Proving Temple's hypothesis for ¹A₁′, ³E′ and ¹E′ in He₃H₂⁶⁺ (trigonal bipyramid, R = 2.5 bohr)

Two electrons move in the continuum around fixed nuclei: H(1) and H(2) are the poles of a trigonal bipyramid with every edge R, and He(1), He(2) and He(3) go round its equator, where R = 2.5. In atomic units Ĥ = h₁ + h₂ + 1/r₁₂, with h = −∇²/2 − 1/r_H(1) − 1/r_H(2) − 2/r_He(1) − 2/r_He(2) − 2/r_He(3). Energies omit the nuclear repulsion, 6·2/2.5 + 3·4/2.5 + 1/4.082 ≈ 9.845. The point group is D3h, with H(1) at (0, 0, 2.04) and He(1) at (1.44, 0, 0) and the others placed by symmetry. In each of the sectors ¹A₁′ (totally symmetric), ³E′ (transforming like x) and ¹E′, the levels are E₀ ≤ E₁ ≤ …, with each multiplet counted once. How much repulsion must a bound on E₁ keep for Temple's inequality to bound E₀?

Bounds are rounded outwards (lower ones and ρ down, upper ones up). Gaps and widths come from the printed numbers, and the gaps are rounded up.

For a normalized ψ of K symmetrized correlated Gaussians, λ = ⟨Ĥ⟩ is an upper bound and r = (Ĥ − λ)ψ is the residual. If λ < ρ ≤ E₁, then (Ĥ − E₀)(Ĥ − ρ) ≥ 0, which gives Temple's E₀ ≥ λ − ‖r‖²/(ρ − λ). Even with half its kinetic energy, h is certified to stay above −8.3. So with T the electrons' kinetic energy and any s > 0, Ĥ + c ≥ (T + s)/2 for c = 16.6 + s/2. Dividing the product by Ĥ + c discounts the residual's short wavelengths, and gives the weighted bound E₀ ≥ λ − μ(ρ + c)/(ρ − λ) for a certified μ ≥ 2⟨r|(T + s)⁻¹|r⟩. Both norms are rounded up far enough to cover the rounding of λ.

The states of h below −1.46 are counted by the eigenvalues above 1 of its Birman–Schwinger kernel. Expanding that in 1925 Sturmians, with a bound on the rest, shows that eigenvalue number 27 is at most 0.978, so there are only 26: 6×a₁′ + 5×e′ + 3×a₂″ + 3×e″ + a₂′. Gaussian orbitals |i⟩ approximate those. Bounds on their residuals prove h ≥ Σ eᵢ|i⟩⟨i| − 1.46(1 − P), where P projects on all 26. These are the main ones used below, with their radius about the centre of charge, their mean inverse distance from each kind of centre (which shows where they sit) and their e:

orbital | √⟨r²⟩ | ⟨1/r_H(1)⟩ | ⟨1/r_He(1)⟩ | e
1a₁′ | 1.44 | 0.44 | 0.87 | −4.679
1e′ | 1.60 | 0.40 | 0.97 | −4.323
2a₁′ | 1.87 | 0.65 | 0.63 | −3.091
2e′ | 2.0 | 0.39 | 0.56 | −2.695
3e′ | 2.9 | 0.33 | 0.44 | −2.117
4a₁′ | 2.6 | 0.40 | 0.50 | −2.096
5a₁′ | 3.3 | 0.32 | 0.38 | −1.652

Without repulsion a configuration has its bare energy, the sum of its e. A state with an electron outside P is only known to lie above −4.679 − 1.46 = −6.139, a ceiling on every bound from these orbitals. Bazley's projection restores part of the repulsion: by Cauchy–Schwarz, 1/r₁₂ is at least the operator that is (Q r₁₂ Q)⁻¹ on a set Q of configurations and 0 elsewhere, so that replacement lowers every level. A bound is set either by an eigenvalue of the matrix inside Q or by something left outside. Q starts from the lowest two configurations. Each later step adds the lowest one outside if that holds the bound down, and otherwise the one that gains most at that step. The first few give a certificate: with their bare energies D on a diagonal and a rounded matrix M ≥ Q r₁₂ Q, completing squares in D + M⁻¹ − x leaves as many negative ones as there are eigenvalues below x. That is done with the exact M⁻¹ and shown rounded, without terms under 0.0005, and rounding M and x can leave it a little below the table's row for the same configurations. The conclusions use each table's last row, and not these short certificates. Each table also shows how far below λ the two bounds on E₀ fall with that ρ, rounded up.

¹A₁′ has 6·7/2 (a₁′⊗a₁′) + 5·6/2 (e′⊗e′) + 3·4/2 (a₂″⊗a₂″) + 3·4/2 (e″⊗e″) + 1·2/2 (a₂′⊗a₂′) = 49 configurations. With K = 64 (41 s), λ = −8.769295, ‖r‖² = 0.274, s = 5, c = 19.1 and μ = 4.39×10⁻⁵.

added to Q | its bare energy | ρ set by | ρ | ρ − λ | Temple gap | weighted gap
nothing |  | (1e′)² | −8.646 | 0.123295 | 2.23 | 0.003723
(1a₁′)² | −4.679 − 4.679 = −9.358 | (1e′)² | −8.646 | 0.123295 | 2.23 | 0.003723
(1e′)² | −4.323 − 4.323 = −8.646 | Q's matrix | −7.858 | 0.911295 | 0.301 | 0.000542
1e′ 3e′ | −4.323 − 2.117 = −6.440 | Q's matrix | −7.845 | 0.924295 | 0.297 | 0.000535
1e′ 2e′ | −4.323 − 2.695 = −7.018 | Q's matrix | −7.838 | 0.931295 | 0.295 | 0.000531
1a₁′ 4a₁′ | −4.679 − 2.096 = −6.775 | Q's matrix | −7.832 | 0.937295 | 0.293 | 0.000528
(2a₁′)² | −3.091 − 3.091 = −6.182 | Q's matrix | −7.827 | 0.942295 | 0.291 | 0.000526
all 49 |  | Q's matrix | −7.797 | 0.972295 | 0.282 | 0.000511

Dropping the repulsion already gives ρ > λ. For the first three, with x = −7.846:

rows of M | rows of M⁻¹, to four decimals | diagonal of D + M⁻¹ − x
1.874  −0.627  −0.021 | 0.6166  0.2472  0.0291 | −0.8954
−0.627  1.595  −0.261 | 0.2472  0.7363  0.0742 | −0.0637
−0.021  −0.261  2.659 | 0.0291  0.0742  0.3836 | 1.7896

The quadratic form is about 1.790(v₃ + 0.016v₁ + 0.041v₂)² − 0.896(v₁ − 0.275v₂)² + 0.0007v₂². Outside Q nothing is below 1a₁′ 2a₁′ at −7.770, so E₁ ≥ −7.846, against the table's −7.845.

³E′ has 6·5 (a₁′⊗e′) + 5·4/2 (e′⊗e′) + 5·1 (e′⊗a₂′) + 3·3 (a₂″⊗e″) + 3·2/2 (e″⊗e″) = 57 configurations. With K = 64 (43 s), λ = −8.558189, ‖r‖² = 0.365, s = 5, c = 19.1 and μ = 6.82×10⁻⁵.

added to Q | its bare energy | ρ set by | ρ | ρ − λ | Temple gap | weighted gap
nothing |  | 1e′ 2a₁′ | −7.414 | 1.144189 | 0.320 | 0.000697
1a₁′ 1e′ | −4.679 − 4.323 = −9.002 | 1e′ 2a₁′ | −7.414 | 1.144189 | 0.320 | 0.000697
1e′ 2a₁′ | −4.323 − 3.091 = −7.414 | 1a₁′ 2e′ | −7.374 | 1.184189 | 0.309 | 0.000676
1a₁′ 2e′ | −4.679 − 2.695 = −7.374 | 1e′ 2e′ | −7.018 | 1.540189 | 0.237 | 0.000535
1e′ 2e′ | −4.323 − 2.695 = −7.018 | Q's matrix | −7.001 | 1.557189 | 0.235 | 0.000530
1e′ 5a₁′ | −4.323 − 1.652 = −5.975 | Q's matrix | −6.998 | 1.560189 | 0.234 | 0.000530
2a₁′ 3e′ | −3.091 − 2.117 = −5.208 | Q's matrix | −6.996 | 1.562189 | 0.234 | 0.000529
all 57 |  | Q's matrix | −6.986 | 1.572189 | 0.233 | 0.000526

Dropping the repulsion already gives ρ > λ. For the first three, with x = −7.004:

rows of M | rows of M⁻¹, to four decimals | diagonal of D + M⁻¹ − x
2.43  −0.25  −0.05 | 0.4162  0.0436  0.0111 | −1.5818
−0.25  2.42  −0.12 | 0.0436  0.4188  0.0224 | 0.0088
−0.05  −0.12  2.34 | 0.0111  0.0224  0.4287 | 0.0587

The quadratic form is about −1.582(v₁ − 0.028v₂ − 0.007v₃)² + 0.0588(v₃ + 0.386v₂)² + 0.0013v₂². Outside Q nothing is below 1e′ 2e′ at −7.018, so E₁ ≥ −7.018.

¹E′ has 6·5 (a₁′⊗e′) + 5·6/2 (e′⊗e′) + 5·1 (e′⊗a₂′) + 3·3 (a₂″⊗e″) + 3·4/2 (e″⊗e″) = 65 configurations. With K = 64 (43 s), λ = −8.38021, ‖r‖² = 0.355, s = 5, c = 19.1 and μ = 8.68×10⁻⁵.

added to Q | its bare energy | ρ set by | ρ | ρ − λ | Temple gap | weighted gap
nothing |  | (1e′)² | −8.646 | −0.26579 | no bound | no bound
1a₁′ 1e′ | −4.679 − 4.323 = −9.002 | Q's matrix | −8.350 | 0.03021 | 11.8 | 0.03089
(1e′)² | −4.323 − 4.323 = −8.646 | Q's matrix | −7.925 | 0.45521 | 0.780 | 0.00214
1e′ 2a₁′ | −4.323 − 3.091 = −7.414 | Q's matrix | −7.908 | 0.47221 | 0.752 | 0.00206
1e′ 3e′ | −4.323 − 2.117 = −6.440 | Q's matrix | −7.901 | 0.47921 | 0.741 | 0.00203
1e′ 4a₁′ | −4.323 − 2.096 = −6.419 | Q's matrix | −7.895 | 0.48521 | 0.732 | 0.00201
1a₁′ 2e′ | −4.679 − 2.695 = −7.374 | Q's matrix | −7.889 | 0.49121 | 0.723 | 0.00199
all 65 |  | Q's matrix | −7.864 | 0.51621 | 0.688 | 0.00189

In this order it takes one configuration to lift ρ above λ. For the first three, with x = −7.91:

rows of M | rows of M⁻¹, to four decimals | diagonal of D + M⁻¹ − x
1.534  −0.639  −0.143 | 0.7627  0.2477  0.0815 | −0.3293
−0.639  2.063  −0.291 | 0.2477  0.5743  0.0912 | −0.1617
−0.143  −0.291  2.222 | 0.0815  0.0912  0.4672 | 0.9632

The quadratic form is about 0.963(v₃ + 0.085v₁ + 0.095v₂)² − 0.336(v₁ − 0.714v₂)² + 0.0010v₂². Outside Q nothing is below 1a₁′ 2e′ at −7.374, so E₁ ≥ −7.91, against the table's −7.908.

Below, E₀ is enclosed by λ and the smallest gap. Separate Ritz calculations bound E₁ from above. The width of E₀'s enclosure is given relative to the ionization energy (the ion's ground energy, from a separate trial function, less this level's upper bound: −4.678 + 8.769 = 4.091 for ¹A₁′, −4.678 + 8.558 = 3.880 for ³E′, −4.678 + 8.380 = 3.702 for ¹E′).

sector | leading configurations of E₀ → E₁ (uncertified) | E₀ | width | E₁ | E₁ − E₀
¹A₁′ | (1a₁′)² (90%) → (1e′)² (75%) | [−8.769806, −8.769295] | 0.012% | [−7.797, −7.670] | [0.972, 1.100]
³E′ | 1a₁′ 1e′ (over 99%) → 1e′ 2a₁′ (80%) | [−8.558715, −8.558189] | 0.014% | [−6.986, −6.967] | [1.572, 1.592]
¹E′ | 1a₁′ 1e′ (58%) → (1e′)² (54%) | [−8.38210, −8.38021] | 0.051% | [−7.864, −7.751] | [0.516, 0.632]

The second Ritz value of ψ's Gaussians, −6.918 in ³E′ and −7.724 in ¹E′, is above E₁ and would be a false ρ. The lowest triplet is ³E′, as the same methods give ³A₂′ ≥ −8.237, ³A₂″ ≥ −7.526, ³A₁′ ≥ −7.306 and at least −7.175 in every other sector.